Stretching zero-point energy of buta-2,3-dienenitrile

Consider the 7 bonds of buta-2,3-dienenitrile (SMILES C=C=CC#N), leaving out all other motion: 1 is C–C (1.433 Å, a = 1.86 Å⁻¹); 2 is C–C (1.320 Å, a = 1.86 Å⁻¹); 3 is C–C (1.304 Å, a = 1.88 Å⁻¹); 4 is C–N (1.161 Å, a = 2.16 Å⁻¹); 5 is C–H (1.098 Å, a = 1.92 Å⁻¹); 6 and 7 are C–H (1.096 Å, a = 1.93 Å⁻¹). With Δrᵢ a bond's extension and aᵢ its Morse parameter, let xᵢ = aᵢΔrᵢ ∈ ℝ, pᵢ = −i∂/∂xᵢ and yᵢ = 1 − exp(−xᵢ). Wilson's kinetic matrix and B3LYP/def2-SVP force constants, rounded and without couplings under 0.4%, give symmetric matrices g and f. In cm⁻¹, H = p·gp + y·fy, with

p·gp = 9.72(p₁² + p₂²) + 9.93p₃² + 12.17p₄² + 66.84p₅² + 67.54(p₆² + p₇²) − 5.316p₁p₂ − 11.28p₁p₄ − 4.512p₁p₅ − 9.824p₂p₃ − 5.035p₂p₅ − 5.279(p₃p₆ + p₃p₇) − 4.853p₆p₇,
y·fy = 43350y₁² + 74330y₂² + 77800y₃² + 105900y₄² + 37130y₅² + 37350(y₆² + y₇²) + 7169y₁y₂ − 1215y₁y₃ + 4008y₁y₄ + 1953y₁y₅ + 3867y₂y₃ − 2275y₂y₄ + 2428y₂y₅ − 713.7(y₂y₆ + y₂y₇) − 754.4y₃y₅ + 1806(y₃y₆ + y₃y₇) + 339.3y₆y₇.

Bound its lowest eigenvalue E. All claims are about this model, not about experiment.

Bounds, including any figure marked "at least", are rounded outwards (lower ones down, upper ones up); within lower bounds, ε and d·η/2 are rounded up, and the bonds' energies down. The percentages below come from the printed numbers.

Uncoupled, each bond would be a Morse oscillator with energy √(gᵢᵢfᵢᵢ) − gᵢᵢ/4, in all 646.694 + 847.563 + 876.468 + 1132.212 + 1558.653 + 2·1571.390 = 8204.370. Since |2gᵢⱼpᵢpⱼ| ≤ ε(gᵢᵢpᵢ² + gⱼⱼpⱼ²) for ε = |gᵢⱼ|/√(gᵢᵢgⱼⱼ), and likewise for f, paying for the cross terms leaves the shares (0.118, 0.127, 0.296, 0.481, 0.812, 0.862, 0.862) of the gᵢᵢ and (0.87, 0.859, 0.921, 0.957, 0.943, 0.971, 0.971) of the fᵢᵢ. So E ≥ 207.69 + 280.43 + 458.18 + 768.76 + 1364.95 + 2·1438.52 = 5957.05, and with one quantum in bond 1 the next level is at least 6370.72.

Completing a square with any vector field F(x) gives p·gp ≥ div F − F·g⁻¹F. Take F = N(y − η) for a matrix N with diagonal d, so that div F = Σdᵢ(1 − yᵢ), and put η = f⁻¹d/2. What remains is a quadratic form, and

E ≥ tr N − d·η/2 whenever f − Nᵀg⁻¹N ⪰ 0.

For N = diag(262.4, 377.2, 462.7, 765.8, 1423, 1480.9, 1480.9) that matrix has the pivots 31800, 50700, 42800, 26100, 3110, 2920, 6.79, and E ≥ 6252.9 − 45.43. The choice N = √(gf) makes the matrix vanish. Its trace is half the sum of the harmonic frequencies 907.2, 1303.6, 2077.4, 2369.2, 3132.7, 3151.6, 3225.8, which before their rounding is at least 8083.69. It has d = (586.55, 801.49, 839.94, 1110.12, 1572.80, 1586.40, 1586.40) and η = (0.00572, 0.00493, 0.00493, 0.00519, 0.0209, 0.0211, 0.0211), whose unrounded values give d·η/2 ≤ 58.48.

From above, take the product of exp(−bᵢ(1 − mᵢ)xᵢ + bᵢyᵢ), with b = (66.78, 87.45, 88.51, 93.28, 23.57, 23.52, 23.52) and means ⟨y⟩ = m = (0.00641, 0.00522, 0.00518, 0.00529, 0.0209, 0.0211, 0.0211). Its energy is 4073.31 (kinetic) + 4072.82 (variances) + 59.54 (m·fm). Ritz's method multiplies it by polynomials in y. Each distance below is to the best opposite bound, 8025.21 or 8025.71, relative to the anharmonic correction 58.48.

method | bound | distance | time
N diagonal | ≥ 6207.47 | 3110% | 40 ms
N on bonds that meet (23 entries) | ≥ 7926.9 | 169% | 50 ms
N full (49 entries) | ≥ 8025.21 | 0.85% | 30 ms
degree 0 (1 function) | ≤ 8205.7 | 309% | 50 ms
degree 2 (36 functions) | ≤ 8044.1 | 32% | 50 ms
degree 4 (330 functions) | ≤ 8027.8 | 4.4% | 80 ms
degree 6 (1716 functions) | ≤ 8025.93 | 1.2% | 100 ms
degree 8 (6435 functions) | ≤ 8025.71 | 0.85% | 300 ms

Temple's inequality cannot start, since 6370.72 is 1650 below the trial energy. So 8025.21 ≤ E ≤ 8025.71 for buta-2,3-dienenitrile, and the uncoupled value is too high by at least 170.

Forcing some entries of N to zero, and maximizing its trace again, shows what the 5 kinds of pair with the largest |NᵢⱼNⱼᵢ| are worth; the loss is the fall in the lower bound. Couplings are relative to the geometric mean of the diagonal, and the correlation of the y's is the Ritz state's.

pairs | bonds | in g | in f | correlation | loss
(2,3) | C–C, C–C | −0.500 | 0.025 | −0.287 | 420
(1,4) | C–C, C–N | −0.519 | 0.030 | −0.288 | 440
(1,2) | C–C, C–C | −0.273 | 0.063 | −0.194 | 140
(3,6) (3,7) | C–C, C–H | −0.102 | 0.017 | −0.060 | 110
(2,5) | C–C, C–H | −0.099 | 0.023 | −0.061 | 53

For other masses, recalculate the full N, and the Ritz value at degree 8 with b and m adapted to the new g. A deuteron on bond 5 makes g₅₅ = 36.03 and 7608.32 ≤ E ≤ 7608.84. A deuteron on bond 6 makes g₆₆ = 36.41 and 7607.77 ≤ E ≤ 7608.27. In this model deuterium therefore prefers bond 6 (C–H), by at least 0.050 cm⁻¹.

Gaps and ratios use the printed bounds unless stated. Intermediate decimals and uncertified values are each rounded from full precision. The final lower bound is that of the full N, kept to eight decimals.